Building a superpotential for a donor with a Gaussian central cell, one function at a time

In the continuum in three dimensions, H = −½∇² + V(r) in atomic units, with V(r) = −1/r − 0.5e^(−0.25r²). Bound the lowest level E with ℓ = 3 and with ℓ = 6 by factorizing H. Errors are relative to the binding energy.

Bounds are rounded outwards (lower ones down, upper ones up). Errors come from the printed numbers, unless stated otherwise.

For ℓ = 3 and any φ(r), let A = d/dr − 4/r + φ. On reduced radial functions H = ½A†A + L, where L = V + ½(φ′ + 8φ/r − φ²), so E ≥ inf L (Barta), as A†A ≥ 0. If the solution of Au = 0 has a finite norm and energy, it gives the upper bound ⟨L⟩. Maximizing inf L is a convex problem. Of 27 candidate terms, each step adds the one that does best and can be rounded and proved in interval arithmetic, with near ties going to the shorter formula. A few of the others, picked by rank, are compared with it, using unrounded and uncertified optima. The tables give each step's bounds, L at a few radii, and the time to round and prove the lower bound. Errors are measured from the middle of the node count's interval.

1. Alone, e^(−0.02r) leaves an error of 11%. Using 1/(50 + r) instead would make it about the same, and using 1/√r instead would make it 1.3 times as large. With φ = 0.383e^(−0.02r), L = −1/r + 1.532e^(−0.02r)/r − 0.00383e^(−0.02r) − 0.0733445e^(−0.04r) − 0.5e^(−0.25r²) ≥ −0.0346, tightest at r ≈ 17.
2. Adding r e^(−0.1r) removes 60% of the error. That gain would be 88% as large with r/(100 + r²), 29% with e^(−0.2r) and 2.2% with a constant. With φ = 0.63e^(−0.02r) − 0.06r e^(−0.1r), L = −1/r + 2.52e^(−0.02r)/r − 0.0063e^(−0.02r) − 0.19845e^(−0.04r) − 0.27e^(−0.1r) + 0.003r e^(−0.1r) + 0.0378r e^(−0.12r) − 0.0018r²e^(−0.2r) − 0.5e^(−0.25r²) ≥ −0.0326, tightest at r ≈ 13.
3. Adding r/(25 + r²) removes 80% of the error. That gain would be 90% as large with r e^(−0.2r), 77% with r e^(−0.0004r²) and under 1% with 1/r. With φ = 0.61e^(−0.02r) − 0.03r e^(−0.1r) − 1.68r/(25 + r²), φ′ = −0.0122e^(−0.02r) + 0.003(r − 10)e^(−0.1r) + 1.68(5 + r)(r − 5)/(25 + r²)² and L ≥ −0.03153, tightest at r ≈ 10 and 21.
4. Adding r e^(−0.0025r²) removes 64% of the error. That gain would be 95% as large with r e^(−0.2r). With φ = 0.646e^(−0.02r) − 0.006r e^(−0.1r) − 2.574r/(25 + r²) − 0.00629r e^(−0.0025r²), φ′ = −0.01292e^(−0.02r) + 0.0006(r − 10)e^(−0.1r) + 2.574(5 + r)(r − 5)/(25 + r²)² + 0.00003145(r² − 200)e^(−0.0025r²) and L ≥ −0.031357, tightest at r ≈ 8.2, 15 and 25.

A validated node count gives −0.0312611 < E < −0.0312610.
step | lower | error | upper | error | L(6) | L(12) | L(17) | L(24) | L(40) | time
1 | −0.0346 | 11% | u ∉ L² | – | −0.0014 | −0.0313 | −0.0346 | −0.0326 | −0.0243 | 10 ms
2 | −0.0326 | 4.3% | u ∉ L² | – | −0.0033 | −0.0324 | −0.0321 | −0.0321 | −0.0309 | 30 ms
3 | −0.03153 | 0.86% | u ∉ L² | – | −0.02665 | −0.03147 | −0.03143 | −0.03144 | −0.02755 | 50 ms
4 | −0.031357 | 0.31% | u ∉ L² | – | −0.02991 | −0.031316 | −0.031337 | −0.031347 | −0.02852 | 90 ms

Refitting without one term multiplies the final unrounded error by ∞ (e^(−0.02r)), 1.1 (r e^(−0.1r)), 6.6 (r/(25 + r²)) and 2.7 (r e^(−0.0025r²)). At step 4 the dual optimum (uncertified), the lowest-energy distribution that these terms can't rule out, puts probabilities 0.10, 0.54 and 0.36 at r ≈ 8.2, 15 and 25. Its ⟨r⟩ ≈ 17.9 and ⟨V⟩ ≈ −0.0626 compare with the true 18.0 and −0.0626.

For ℓ = 6, L = V + ½(φ′ + 14φ/r − φ²).

1. Alone, 1/(100 + r) leaves an error of 4.9%. Using e^(−0.01r) instead would make it 1.5 times as large, and using 1/√r instead would make it 1.6 times as large. With φ = 21/(100 + r), L = −1/r + 147/(r(100 + r)) − 231/(100 + r)² − 0.5e^(−0.25r²) ≥ −0.0107, tightest at r ≈ 47. Here u = r⁷ (100 + r)⁻²¹.
2. Adding r e^(−0.05r) removes 91% of the error. That gain would be 96% as large with r/(400 + r²). With φ = 27.3/(100 + r) − 0.0095r e^(−0.05r), L = −1/r − 0.07125e^(−0.05r) + 0.0002375r e^(−0.05r) − 0.000045125r²e^(−0.1r) + 191.1/(r(100 + r)) + 0.25935r e^(−0.05r)/(100 + r) − 386.295/(100 + r)² − 0.5e^(−0.25r²) ≥ −0.01025, tightest at r ≈ 36 and 62. Here u = r⁷ (100 + r)^(−27.3) exp(−3.8e^(−0.05r) − 0.19r e^(−0.05r)).
3. Adding r/√(40000 + r²) removes 50% of the error. That gain would be 93% as large with r/(40000 + r²). With φ = 21.7/(100 + r) − 0.0048r e^(−0.05r) + 0.0753r/√(40000 + r²), φ′ = −21.7/(100 + r)² + 0.00024(r − 20)e^(−0.05r) + 3012/(40000 + r²)^(3/2) and L ≥ −0.010227, tightest at r ≈ 40 and 63.

A validated node count gives −0.010204082 < E < −0.010204081.
step | lower | error | upper | error | L(20) | L(39) | L(51) | L(66) | L(90) | time
1 | −0.0107 | 4.9% | −0.01005 | 1.5% | −0.00479 | −0.01048 | −0.01065 | −0.01012 | −0.00891 | 10 ms
2 | −0.01025 | 0.45% | −0.0102007 | 0.033% | −0.00821 | −0.010238 | −0.010228 | −0.010242 | −0.009871 | 30 ms
3 | −0.010227 | 0.22% | −0.01020320 | 0.0086% | −0.00872 | −0.010226 | −0.010220 | −0.010225 | −0.010106 | 80 ms

At step 2 the dual optimum (uncertified), the lowest-energy distribution that these terms can't rule out, puts probabilities 0.36 and 0.64 at r ≈ 36 and 61. Its ⟨r⟩ ≈ 52.0 and ⟨V⟩ ≈ −0.0205 compare with the true 52.5 and −0.0204.